Pairing of 26 active spin-½ fermions in an evenly spaced ladder of 10-fold levels: quasi-spin bounds

The model keeps five levels at ε = 0, 1, 2, 3, 4 (in model units), with room for 5, 5, 5, 5, 5 time-reversed pairs. Of the 26 spin-½ fermions, one in level 3 and one in level 4 stay unpaired (seniority 2), and their fixed energy 5 is left out. With p_j pairs in level j, and S₊ = Σ S_j₊ creating a pair in any state,
H = 2 p₂ + 4 p₃ + 6 p₄ + 8 p₅ − G S₊S₋, G = 0.2.
Bound the lowest energy E in this sector.

Bounds are rounded outwards (lower ones down, upper ones up), and the terms that go into them to the safe side. Gaps come from the printed numbers, unless stated otherwise.

Blocking leaves Ω = 5, 5, 4, 4, 5 places for 12 pairs. The levels are quasi-spins 5/2, 5/2, 2, 2, 5/2, with S_j₊S_j₋ = p_j(Ω_j − p_j + 1). The Fermi sea p = (5, 5, 2, 0, 0) gives E ≤ 18 − 0.2·(5·1 + 5·1 + 2·3) = 14.8. The total quasi-spin is ≤ 23/2, so its Casimir gives S₊S₋ ≤ 12·12 = 144 and E ≥ 18 − 0.2·144 = −10.8. The state φ that attains 144 fills each level to 12/23, and has energy (12/23)·90 − 28.8 ≤ 18.16.

Pair vibrations (RPA). Close the lowest three levels, with 14 pairs and energy 26. Let b = S_j₋/√Ω_j above and S_j₊/√Ω_j below. Then b†b is at most the number of excitations and [b, b†] ≤ 1, so Bogoliubov's sum of squares for true bosons, if stable, still bounds H from below. Give the bosons the coupling 0.079, and bound the other 0.121 of G by the Casimir. The modes solve
5/z + 5/(z − 2) + 4/(z − 4) + 4/(6 − z) + 5/(8 − z) = 1/0.079.
At z = 4.818 the left side is at most 1.0378 + 1.7744 + 4.8900 + 3.3841 + 1.5714 < 1/0.079, so this chemical potential is stable, and the roots below that are ≤ 0.326, 2.448 and 4.818. Their shifts from the closed levels give the zero-point energy, and the two missing pairs count at the chemical potential, so E ≥ 26 − 2·4.818 − (0.326 − 0) − (2.448 − 2) − (4.818 − 4) − 0.121·144 ≥ −2.66.

Cauchy–Schwarz. Here the hole ordering S₊S₋ = S₋S₊ + 1 does better. With weights w = 0.18, 0.18, 0.2, 0.2, 0.24 of sum 1, S₋S₊ ≤ Σ S_j₋S_j₊/w_j, so H ≥ Σ f_j(p_j) − 0.2 with convex f_j:
f₁ = −(0.2/0.18)(p + 1)(5 − p), increments −3.33, −1.11, 1.11, 3.33, 5.56
f₂ = 2 p − (0.2/0.18)(p + 1)(5 − p), increments −1.33, 0.89, 3.11, 5.33, 7.56
f₃ = 4 p − (0.2/0.2)(p + 1)(4 − p), increments 2.00, 4.00, 6.00, 8.00
f₄ = 6 p − (0.2/0.2)(p + 1)(4 − p), increments 4.00, 6.00, 8.00, 10.00
f₅ = 8 p − (0.2/0.24)(p + 1)(5 − p), increments 5.50, 7.17, 8.83, 10.50, 12.17
The 12 smallest increments end at 5.50 (next: 5.56) and give p = (4, 4, 2, 1, 1), so E ≥ −5.556 + 2.444 + 2 + 0 + 1.333 − 0.2 ≥ 0.02.

Two-level pieces. Write H as a sum of four pieces, each with one step of the spectrum and a share of G, so that E is at least the sum of their minima. With q pairs above level k, a piece is tridiagonal in q, for two quasi-spins that Perron–Frobenius makes maximal.
k | piece | quasi-spins | q | lowest ≥
1 | 2 q − 0.022 S₊S₋ | 5/2, 9 | 7 to 12 | 11.928
2 | 2 q − 0.074 S₊S₋ | 5, 13/2 | 2 to 12 | −0.489
3 | 2 q − 0.072 S₊S₋ | 7, 9/2 | 0 to 9 | −4.395
4 | 2 q − 0.032 S₊S₋ | 9, 5/2 | 0 to 5 | −2.933
Piece 1 has diagonal (12.042, 13.888, 15.822, 17.844, 19.954, 22.152) and off-diagonal −0.022·(√440, √720, √810, √704, √420). Shifted by −11.928, its pivots are 0.114, 0.0919, 0.103, 2.12, 7.87, 10 > 0.
Piece 4 has diagonal (−2.688, −0.976, 0.864, 2.832, 4.928, 7.152) and off-diagonal −0.032·(√420, √704, √810, √720, √440). Shifted by 2.933, its pivots are 0.245, 0.202, 0.221, 2.01, 7.49, 10 > 0.
Summing all four, E ≥ 4.11.

Barta. No off-diagonal element of H is positive, so E is at least the least local energy Hψ/ψ of any ψ > 0. With the amplitude Π x_j^p_j on each placement of the 12 pairs, Hψ/ψ = Σ 2ε_j p_j − G[12 + (Σ p_j/x_j)(Σ (Ω_j − p_j) x_j)]. For x = 1, 0.899, 0.593, 0.33, 0.293, the five lowest of the 578 fillings p and the highest are
(0, 0, 3, 4, 5): 76 − 0.2·(12 + 34.246·10.088) ≥ 4.50
(3, 0, 0, 4, 5): 64 − 0.2·(12 + 32.1861·8.867) ≥ 4.52
(5, 0, 3, 4, 0): 36 − 0.2·(12 + 22.1803·6.553) ≥ 4.53
(5, 5, 2, 0, 0): 18 − 0.2·(12 + 13.935·3.971) ≥ 4.53
(5, 3, 0, 4, 0): 30 − 0.2·(12 + 20.459·5.635) ≥ 4.54
(0, 5, 3, 0, 4): 54 − 0.2·(12 + 24.273·7.206) ≥ 16.61
So E ≥ 4.50.

The projected BCS state (S₁₊ + 0.68 S₂₊ + 0.41 S₃₊ + 0.24 S₄₊ + 0.16 S₅₊)¹²|blocked⟩/12! has a squared norm of about 0.128, the t¹² coefficient of (1 + t)⁵ (1 + 0.4624 t)⁵ (1 + 0.1681 t)⁴ (1 + 0.0576 t)⁴ (1 + 0.0256 t)⁵. It has ⟨p⟩ ≈ 4.39, 3.82, 2.10, 1.04, 0.658 and, from unrounded values, Σ 2ε_j⟨p_j⟩ ≤ 27.5232 and ⟨S₊S₋⟩ ≥ 98.5761, so E ≤ 27.5232 − 0.2·98.5761 ≤ 7.808. Barta's least and greatest local energies Hψ/ψ for a converged ψ > 0 (578 components, 30 ms) give 7.777 ≤ E ≤ 7.778, with ⟨p⟩ ≈ 4.39, 3.81, 2.08, 1.05, 0.669. That upper bound is a gain of 7.022 on the sea, of which this projected state misses 0.43%.

The column G = 0.2 gives the gap from each lower bound above to 7.778, as a share of that gain. The other two use their own gains, and retuned, unrounded bounds.
method | G = 0.05 | G = 0.2 | G = 0.8 | time
Casimir | 3183% | 265% | 34% | <1 ms
bosons | 127% | 149% | 24% | 0.1 s
Cauchy–Schwarz | 888% | 110% | 46% | 50 ms
two-level pieces | 521% | 52% | 1.9% | 50 ms
Barta | 384% | 47% | 2.1% | 50 ms